Testing a trial state with one node for a Hulthén potential with exponential terms

(a) A particle in three dimensions has H = −∇² + V with V = −2/(e^r − 1) − 16e^(−r) (ħ²/2m = 1). E₀ < E₁ < … are its levels among s states. On u = rψ, with u(0) = 0, H acts as −u″ + Vu. Put z = 1 − e^(−r) ∈ (0, 1), so that z′ = 1 − z and V = −2/z − 14 + 16z. The state u = (z − 11/20)φ with φ = z e^(−2r) has as many nodes as the eigenfunction of E₁, and mean energy C. Prove or refute the claim E₁ ≤ C.
(b) As in (a), with V = −4/(e^r − 1) − 16e^(−r) (which becomes −4/z − 12 + 16z) and u = (z − 7/16)φ in place of (z − 11/20)φ.

Bounds are rounded outwards (lower ones down, upper ones up), and C is rounded towards E₁. Gaps and percentages come from the rounded numbers as printed.

(a) The variational principle covers the trial state only if it is orthogonal to the exact lowest state. Here u′/φ = −11/(20z) + 73/20 − 4z. Averaging over the normalized φ², ⟨zⁿ⁺¹⟩/⟨zⁿ⟩ = (n + 3)/(n + 7), so ⟨1/z²⟩ = 15, ⟨1/z⟩ = 3, ⟨z⟩ = 3/7, ⟨z²⟩ = 3/14 and ⟨z³⟩ = 5/42. Then
  norm = ⟨121/400 − 11z/10 + z²⟩ = 121/400 − 33/70 + 3/14 = 127/2800
  kinetic = ⟨121/(400z²) − 803/(200z) + 7089/400 − 146z/5 + 16z²⟩ = 363/80 − 2409/200 + 7089/400 − 438/35 + 24/7 = 1581/1400
  potential = ⟨−121/(200z) − 407/200 + 456z/25 − 158z²/5 + 16z³⟩ = −363/200 − 407/200 + 1368/175 − 237/35 + 40/21 = −1889/2100
so C = (1581/1400 − 1889/2100)/(127/2800) = 1930/381 > 5.06.

The Hulthén potential V₀ = −9/z has levels eₙ = −(9 + (n + 1)²)²/(2n + 2)² while (n + 1)² < 9, and a continuum from −9. Since
  z(V − V₀ − 57/8) = 7 − 169z/8 + 16z² = 16(z − 169/256)² + 111/4096 ≥ 0
min–max gives E₁ ≥ −169/16 + 57/8 = −55/16.

A second Ritz value is always an upper bound. Take φ = z e^(−r/2) and the orthogonal χ = (z − 3/4)φ. Matrix elements are taken as (g, Hh) = ∫(g′h′ + Vgh). Averaging over the normalized φ², ⟨zⁿ⁺¹⟩/⟨zⁿ⟩ = (n + 3)/(n + 4), so ⟨1/z²⟩ = 3, ⟨1/z⟩ = 3/2, ⟨z⟩ = 3/4, ⟨z²⟩ = 3/5 and ⟨z³⟩ = 1/2. Then
  (φ, Hφ) = ⟨1/z² − 5/z − 47/4 + 16z⟩ = 3 − 15/2 − 47/4 + 12 = −17/4
  (φ, Hχ) = ⟨−3/(4z²) + 23/(4z) + 21/16 − 89z/4 + 16z²⟩ = −9/4 + 69/8 + 21/16 − 267/16 + 48/5 = 3/5
  (χ, Hχ) = ⟨9/(16z²) − 93/(16z) + 553/64 + 99z/8 − 127z²/4 + 16z³⟩ = 27/16 − 279/32 + 553/64 + 297/32 − 381/20 + 8 = −51/320
  ‖χ‖² = ⟨9/16 − 3z/2 + z²⟩ = 9/16 − 9/8 + 3/5 = 3/80
The Ritz values solve (E + 17/4)(E + 17/4) = 48/5, so E₀ ≤ −17/4 − √(0² + 48/5) = −17/4 − 4√15/5 < −7.34 and E₁ ≤ −17/4 + √(0² + 48/5) = 4√15/5 − 17/4 < −1.15. That is less than C, so the claim is true here.

So −3.44 ≤ E₁ ≤ −1.15, a gap of 38% of the spacing E₁ − E₀ (5.96). Numerically (uncertified) E₁ ≈ −1.518. On the same scale the lower bound misses it by 32%, and the upper by 6.2%.

(b) Here u′/φ = −7/(16z) + 53/16 − 4z. Averaging over the normalized φ², ⟨zⁿ⁺¹⟩/⟨zⁿ⟩ = (n + 3)/(n + 7), so ⟨1/z²⟩ = 15, ⟨1/z⟩ = 3, ⟨z⟩ = 3/7, ⟨z²⟩ = 3/14 and ⟨z³⟩ = 5/42. Then
  norm = ⟨49/256 − 7z/8 + z²⟩ = 49/256 − 3/8 + 3/14 = 55/1792
  kinetic = ⟨49/(256z²) − 371/(128z) + 3705/256 − 53z/2 + 16z²⟩ = 735/256 − 1113/128 + 3705/256 − 159/14 + 24/7 = 645/896
  potential = ⟨−49/(64z) + 77/64 + 153z/16 − 26z² + 16z³⟩ = −147/64 + 77/64 + 459/112 − 39/7 + 40/21 = −445/672
so C = (645/896 − 445/672)/(55/1792) = 62/33 > 1.87.

Let ξ = P exp(−∫W dr) have one node. States that vanish at ξ's node form a subspace of codimension one, on which Barta's argument works on each side, so E₁ ≥ inf U with U = Hξ/ξ = V + W′ − W² + (2WP′ − P″)/P. W is chosen to cancel the pole, and primes mean d/dr. Take P = z − 9/20 and W = 14z/5 − 99/(125z). Then
  2WP′ − P″ = −198/(125z) + 323/125 + 23z/5 − 28z²/5 = (88/(25z) + 52/25 − 28z/5)(z − 9/20)
  V + W′ − W² = 2574/(15625z²) − 599/(125z) − 2978/625 + 66z/5 − 196z²/25
  U = 2574/(15625z²) − 159/(125z) − 1678/625 + 38z/5 − 196z²/25
  z²(U + 21/5) = 2574/15625 − 159z/125 + 947z²/625 + 38z³/5 − 196z⁴/25 = (z − 1/5)²[(1 − z)(422/125 + 196z/25) + 149/625] + (63/3125 − 3z/625) ≥ 0
so E₁ ≥ −21/5 = −4.2.

Take φ = z e^(−r) and the orthogonal χ = (z − 3/5)φ. Averaging over the normalized φ², ⟨zⁿ⁺¹⟩/⟨zⁿ⟩ = (n + 3)/(n + 5), so ⟨1/z²⟩ = 6, ⟨1/z⟩ = 2, ⟨z⟩ = 3/5, ⟨z²⟩ = 2/5 and ⟨z³⟩ = 2/7. Then
  (φ, Hφ) = ⟨1/z² − 8/z − 8 + 16z⟩ = 6 − 16 − 8 + 48/5 = −42/5
  (φ, Hχ) = ⟨−3/(5z²) + 34/(5z) − 31/5 − 78z/5 + 16z²⟩ = −18/5 + 68/5 − 31/5 − 234/25 + 32/5 = 21/25
  (χ, Hχ) = ⟨9/(25z²) − 132/(25z) + 358/25 − 76z/25 − 111z²/5 + 16z³⟩ = 54/25 − 264/25 + 358/25 − 228/125 − 222/25 + 32/7 = −186/875
  ‖χ‖² = ⟨9/25 − 6z/5 + z²⟩ = 9/25 − 18/25 + 2/5 = 1/25
The Ritz values solve (E + 42/5)(E + 186/35) = 441/25, so E₀ ≤ −48/7 − √((54/35)² + 441/25) = −48/7 − 3√109/7 < −11.33 and E₁ ≤ −48/7 + √((54/35)² + 441/25) = 3√109/7 − 48/7 < −2.38. That is less than C, so the claim is true here.

So −4.20 ≤ E₁ ≤ −2.38, a gap of 21% of the spacing E₁ − E₀ (8.74). Numerically (uncertified) E₁ ≈ −2.656. On the same scale the lower bound misses it by 18%, and the upper by 3.2%.